The 2pσ level of FBe¹²⁺ at R = 0.5 bohr

An electron in ℝ³ has H = −½Δ − 9/r_A − 4/r_B in atomic units, with A and B fixed 0.5 apart. In ξ = (r_A+r_B)/0.5 and η = (r_B−r_A)/0.5, 2pσ has axial angular momentum m = 0, no node in ξ and one node in η. We enclose the 2pσ eigenvalue E.

Bounds are rounded outwards (lower ones down, upper ones up). Gaps and percentages come from the printed numbers, unless stated otherwise.

At R = 0 the level is the 2p state of charge 13, at −169/8. 1sσ and 2pσ never cross, so at large R they end at −81/2 (n = 1 on A) and −81/8 (n = 2 on A), 2pσ with parabolic numbers n₁ = 0, n₂ = 1.

With E = −8p², 2r_Ar_B(H−E) splits into
X = −∂(ξ²−1)∂ + p²(ξ²−1) − 6.5ξ on ξ > 1 and Y = −∂(1−η²)∂ + p²(1−η²) − 2.5η on |η| < 1.
Let α be X's lowest eigenvalue, and β Y's second. Both grow with p, and they cancel at the p of 2pσ. So any p and λ with α ≥ λ ≥ −β prove E ≥ −8p², and the reverse inequalities prove the reverse.

For a lower bound take p = 1.74 and λ = −4, and put ν = 6.5/2p = 325/174 and x = 3.48(ξ−1). Expand in Laguerre functions, f = e^(−x/2) Σ cₖLₖ(x). X is the diagonal 6.96(k+1/2) − ν(ν−1) − 6.5, plus D†D with D = x d/dx + x/2 − 151/174. D†D is a sum of squares that link neighbouring k. Dropping the squares that reach k ≥ 2 can only lower X + 4. It leaves a diagonal tail ≥ 13.2 and this form, exact in the proof and rounded here:
−0.6409c₀² + 6.319c₁² + (0.8678c₀ + c₁)².
Gaussian elimination, here and below on the exact form, gives the pivots 0.112 (c₀), 0.606 (c₁). Each negative one counts an eigenvalue under λ, and with no negative pivot, α ≥ −4.

On series Σ (2l+1)uₗPₗ(η) of Legendre polynomials, Y − 4 has the form Σ [(2l+1)(l²+l−6.5)uₗ² + 2.5(l+1)(uₗ−uₗ₊₁)² + 3.0276(l+1)(l+2)(uₗ−uₗ₊₂)²/(2l+3)]. Dropping the squares that reach l ≥ 5 leaves a tail ≥ 23.5 and this symmetric 5×5 band matrix:
l | diagonal | to l+1 | to l+2 | pivot
0 | −1.982 | −2.5 | −2.018 | −1.98
1 | −2.367 | −5 | −3.633 | 0.787
2 | 17.21 | −7.5 | −5.190 | 11.6
3 | 59.63 | −10 | – | 12.4
4 | 136.7 | – | – | 107
With one negative pivot, β ≥ 4 and E ≥ −8(1.74)² ≥ −24.23.

For an upper bound keep every square, but set the coefficients with k ≥ 2 or l ≥ 5 to zero, which can only raise α and β. At p = 1.73, λ = −4.02 and ν = 325/173, X + 4.02 gives
−0.6706c₀² + 6.249c₁² + (0.8786c₀ + c₁)² + (−0.1214c₁)²,
which is about −0.071 at (c₀, c₁) = (7, −1), so α < −4.02. Y − 4.02 gives Σ [(2l+1)(l²+l−6.52)uₗ² + 2.5(l+1)(uₗ−uₗ₊₁)² + 2.9929(l+1)(l+2)(uₗ−uₗ₊₂)²/(2l+3)]:
l | diagonal | to l+1 | to l+2 | pivot
0 | −2.025 | −2.5 | −1.995 | −2.02
1 | −2.469 | −5 | −3.591 | 0.618
2 | 17.03 | −7.5 | −5.131 | 8.59
3 | 66.10 | −10 | – | −12.3
4 | 157.1 | – | – | 198
With 2 negative pivots, β < 4.02 and E < −23.94.

Keeping N Laguerre and L Legendre terms, and tuning p, gives these bounds on E. The spreads are the distances between the two bounds on α, and on β, at the true p.
N | L | α spread | β spread | lower | upper | gap/(−E) | time
0 | 0 | – | – | −96.4 | none | – | 5 ms
2 | 3 | 0.0002 | 0.7 | −27.7 | −23.6 | 17% | 6 ms
2 | 5 | 0.0002 | 0.009 | −24.088 | −24.040 | 0.20% | 7 ms
2 | 7 | 0.0002 | 9×10⁻⁶ | −24.0433 | −24.0420 | 0.0054% | 7 ms
3 | 7 | 4×10⁻⁶ | 9×10⁻⁶ | −24.042339 | −24.042273 | 0.00027% | 6 ms
4 | 9 | 1×10⁻⁷ | 2×10⁻⁹ | −24.04227987 | −24.04227909 | 3.2×10⁻⁶% | 7 ms
The first row, with no squares, solves 2p + 3.25/p − 10.5625/p² = 7. With long cuts but one whole group of squares omitted, the bound is −50.6 without 2.5(1−η) (110% too low), −41.6 without p²(1−η²) (73% too low) and −27.0 without D†D (12% too low).

Uncertified, the eigenfunctions of X and Y for 2pσ have ⟨ξ⟩ = 1.365, ⟨ξ²⟩ = 1.988, ⟨η⟩ = −0.404 and ⟨η²⟩ = 0.471. So ⟨1/r_A⟩ = 4(1.365 − 0.404)/(1.988 − 0.471) = 2.53, ⟨1/r_B⟩ = 4(1.365 + 0.404)/(1.988 − 0.471) = 4.66. Their unrounded values give ⟨−½Δ⟩ = 17.4 and, by the virial theorem, dE/dR = 13.

Changing the number of ξ nodes from 0, cuts that reach a gap of 0.01% before rounding give:
level | ξ, η nodes | p | N | L | E
2pσ | 0, 1 | 1.7 | 2 | 6 | [−24.045, −24.041]
3pσ | 1, 1 | 1.1 | 3 | 6 | [−9.8184, −9.8179]
4pσ | 2, 1 | 0.82 | 5 | 5 | [−5.4128, −5.4123]
5pσ | 3, 1 | 0.66 | 9 | 5 | [−3.4363, −3.4361]
6pσ | 4, 1 | 0.55 | 15 | 5 | [−2.3764, −2.3763]
Written as −169/(2(n−δ)²), their midpoints have the quantum defects δ ≈ 0.125, 0.066, 0.049, 0.041 and 0.037.